Zero-point energy of NO₂⁺ with the exact kinetic energy

In NO₂⁺, let ρ₁ and ρ₂ be the vectors from the central N to the two O atoms, in units of 1.115 Å, and θ the angle between them. Put uᵢ = 1/|ρᵢ|, zᵢ = 1 − uᵢ and d = cos θ + 1. With the commonest isotopes and the centre of mass removed, in cm⁻¹,

H = −0.8477(∇₁² + ∇₂²) − (0.984∇₁ + 0.984∇₂)² + V₁ + V₂ + 0.8477(u₁² + u₂²)(22900d + 6700d²) + W,
Vᵢ = 577000zᵢ² − 649000zᵢ³ + 20000000zᵢ⁶,
W = 87000z₁z₂.

The potential was fitted to B3LYP/def2-TZVPP gradients near equilibrium, except for the sixth powers, which were added to keep each Vᵢ above most of its quadratic term. The rounded numbers define H. Bound the lowest of its levels E₀ ≤ E₁ ≤ … with zero angular momentum and no exchange symmetry imposed. All claims are about this model, not about experiment.

Bounds, including any figure marked "at least", are rounded outwards (lower ones down, upper ones up), and the coefficients of inequalities in the safe direction. Gaps and percentages come from the printed bounds.

Three steps lead to a solvable operator below H. The term with the sum of gradients is the central N atom's kinetic energy, which is nonnegative and is dropped. By Sturm's theorem Vᵢ ≥ 479000zᵢ². And completing squares, 87000z₁z₂ ≥ −43500(z₁² + z₂²).

At zero angular momentum ψ depends only on the lengths ρᵢ and on c = cos θ, and on ρ₁ρ₂ψ each −∇ᵢ² acts as −∂²/∂ρᵢ² + uᵢ²L², with L² = −∂_c(1 − c²)∂_c. What is left therefore separates, since both bonds see the same angular operator L² + 22900d + 6700d². Its lowest levels λ are at least 213.8 and 642.55, as found in Legendre polynomials with the potential among high degrees replaced by its minimum.

Each bond is then a Kratzer problem k(−∂²/∂ρ² + λu²) + Dz², with levels D(1 − g/n²) for g = D/k and n = v + ½ + √(g + λ + ¼), v = 0, 1, …. For N–O, k = 0.8477 and D = 479000 − 43500 = 435500, so g ≈ 513743 and the lowest has n − √g ≈ 0.649302 and an energy of at least 787.95. Adding the two bonds' energies at the same λ, for quanta (v₁, v₂, angular), gives E₀ ≥ 1575.9 from (0, 0, 0), E₁ ≥ 2300.08 from (0, 0, 1), E₂ ≥ 2785.27 from (0, 1, 0) and E₃ ≥ 2785.27 from (1, 0, 0) (300 ms).

That bound on E₀ is 1016 under the best upper bound below, or 39% of E₀. In the best trial state below (uncertified), the central atom's kinetic energy accounts for 649 of it, the lowered stretching curves for 163 and the cross terms for 53; the other 151 is gained by relaxing the state.

Temple's inequality needs a bound on E₁ above E₀ ≈ 2592.3, and 2300.08 is below it. Call the separable operator H₀. The levels of H₀ + t(H − H₀) rise with t, so a lower bound at one t holds at all larger t, and for H. If at some t a level's Ritz value is under the known bound on the next, Lehmann's method bounds that level and all lower ones from below. Starting from the separable state (0, 1, 1), with 520 functions (26 s):

t | known | Ritz value of the level beneath, at this t | new bounds
0.16 | E₅ ≥ 3507.94 | 3460.7 | E₄ ≥ 3460.7
0.24 | E₄ ≥ 3460.7 | 3402.0 | E₃ ≥ 3402
0.4 | E₃ ≥ 3402 | 3339.1 | E₂ ≥ 3339
0.56 | E₂ ≥ 3339 | 3277.4 | E₁ ≥ 3277.4

Now take ρ₁^565.2 exp(−564ρ₁) ρ₂^565.2 exp(−564ρ₂) (1 − cos θ)^118 times a polynomial in ρ₁, ρ₂ and cos θ. All integrals are rational multiples of its norm (3.2 s). The Ritz energy ε is an upper bound, and with E₁ ≥ 3277.4 and the variance σ², Temple's lower bound is ε − σ²/(3277.4 − ε), provided that the denominator is positive.

degree | functions | ε | σ² | Temple's bound | gap/E₀
0 | 1 | 2695 | 385700 | 2032 | 26%
2 | 10 | 2599 | 40320 | 2539 | 2.3%
4 | 35 | 2592.7 | 3437 | 2587.6 | 0.20%
6 | 84 | 2592.35 | 282.6 | 2591.92 | 0.017%
8 | 165 | 2592.317 | 22.97 | 2592.283 | 0.0013%
10 | 286 | 2592.3152 | 1.756 | 2592.3126 | 0.00010%

So 2592.3126 ≤ E₀ ≤ 2592.3152 for NO₂⁺. The harmonic frequencies of this H are 2437.52, 1450.51, 657.56 and 657.56, and half their sum, 2601.575, is too high by at least 9.2. The best state has ⟨zᵢ⟩ = 0.00345 and ⟨d⟩ = 0.0084, uncertified.

Gaps and ratios use the printed bounds unless stated. Intermediate decimals and uncertified values are each rounded from full precision, but the half sum and the gain from relaxing use the printed ones. The final lower bound is the row of degree 10.